Jaynes–Cummings–Hubbard model on the zigzag chain at filling 1

Each site of the infinite zigzag chain (short bonds join i to i + 1, and long bonds i to i + 2) holds any number of photons a, and one two-level atom with lowering operator σ, so that n = a†a + σ†σ counts excitations. A site has 2 short bonds and 2 long bonds.
H = −Σ_short K_ij − ½ Σ_long K_ij + Σ u_i, with K_ij = a_i†a_j + h.c. and u = −20(a†σ + σ†a).
Bound e, the lowest energy per site at mean density ⟨n⟩ = 1.

Bounds and percentage ranges are rounded outwards (lower ends down, upper ends up). Gaps and other percentages come from the printed numbers.

Anderson's bound writes H as a sum of overlapping cluster Hamiltonians h, each at least its lowest level. A chemical potential handles the density: replacing u by v = u + 12.3n shifts e by 12.3. Each h conserves N = Σ n, so small N can be diagonalized (levels at or near the minimum are rounded down, to certified floors). For the tail of large N, h is bounded by a sum of one-site floors, since ±K_ij ≤ n_i + n_j, and a tangent to the lower polariton, −20√n, gives u ≥ −15 − (20/3)n.
A short bond has h = −K₁₂ + (1/3)(v₁ + v₂). On |σ, σ⟩, |a, σ⟩, |a, a⟩, |aσ, 0⟩, |a², 0⟩ (symmetrized) it is [8.2, −(20/3)√2, 0, 0, 0; −(20/3)√2, 8.2, −(20/3)√2, −1, 0; 0, −(20/3)√2, 8.2, 0, −2; 0, −1, 0, 8.2, −(20/3)√2; 0, 0, −2, −(20/3)√2, 8.2]. For N = 0…5 the lowest levels are 0, −3.085, −5.4842, −5.47, −4.962, −4.135. For whole n the floor is (79/90)n − 5 ≥ 0.85n − 5 on each end, so h ≥ 0.85N − 10, which is at least −4.9 from N = 6 on.
A long bond has 1/2 times the h of a short bond.
So e ≥ −12.3 − 5.4842 − 2.7421 ≥ −20.527.

Trial states bound e from above. The best Gutzwiller product of one-site states that was found has n = 1. On-site energy −20 and hopping 0 give e ≤ −20.000. Products of clusters of 2 sites, holding 1/2 of the short bonds, give −20.061. A pair gas starts from n = 1 everywhere, each site in its lowest state, with energy −20. Exciting a bond to the normalized first-order correction to its two sites costs Δ = 200/17, with matrix element τ = 1.213 and 0.6063 on short and long bonds. Let ψ be the square root of a distribution that excites disjoint bonds with weight y² each, y = 0.099 and 0.049. As ψ ≥ 0 and no off-diagonal element of H is positive, other hops can be dropped, and a bond that is excited with probability w adds at most w(Δ − 2τ/y). The monomer–dimer recursion gives w ≥ 0.009435 and 0.002294. With 1 and 1 bonds per site that adds at most −0.149, so e ≤ −20.149. Matrix-product states of bond dimension 2, 4, 8 and 12 give −20.103, −20.194, −20.197 and −20.197.

In the table, a cluster's bonds first have equal weights within a class, each with its share of its ends. Then each u, n and bond gets its own weight. The chemical potential is optimized for every entry. Sectors up to the listed N are certified one by one, on symmetric states, which hold the lowest level by Perron–Frobenius. A star is all the bonds at one site. A star's rim is the bonds among its tips. An asterisk means that the tail's floor is reached, so a higher N could do better. Gaps from the reweighted bounds to −20.197 are relative to T = 0.451, the size of the hopping energy in the matrix-product state.
clusters | sites | N ≤ | states in the largest sector | e ≥ (equal) | e ≥ (reweighted) | gap | seconds
bonds | 2, 2 | 18 | 37 | −20.527 | −20.527 | 73% | 0.1
pairs of adjacent bonds of one class | 3, 3 | 12 | 301 | −20.384 | −20.353* | 35% | 0.7
triangles | 3 | 10 | 211 | −20.350 | −20.350 | 34% | 0.2
two triangles on one bond | 4 | 15 | 4540 | −20.282 | −20.268* | 16% | 1
stars | 5 | 23 | 102460 | −20.265 | −20.235* | 8.4% | 58
stars with their rims | 5 | 19 | 88266 | −20.253 | −20.231* | 7.5% | 26

For the stars with their rims, leaving the weights of n, of u or of the bonds unoptimized gives −20.249, −20.253 or −20.248. With all weights free, also making equivalent sites agree on every P(n) up to n = 4 gives −20.227. Thus −20.227 ≤ e ≤ −20.197, and the Gutzwiller bound is too high by 43% to 51% of T.

With the hopping scaled by s, using reweighted two triangles on one bond:
s | e ≥ | Gutzwiller e ≤
1/4 | −20.014 | −20.000
1/2 | −20.057 (limited by the tail) | −20.000
3/4 | −20.139 (limited by the tail) | −20.000
5/4 | −20.452 | −20.053
3/2 | −20.693 | −20.247
2 | −21.329 | −20.874
As e is concave in s, the true hopping energy at s = 1 is at least (−20.693 + 20.197)/0.5 = −0.992 and at most (−20.197 + 20.057)/0.5 = −0.28.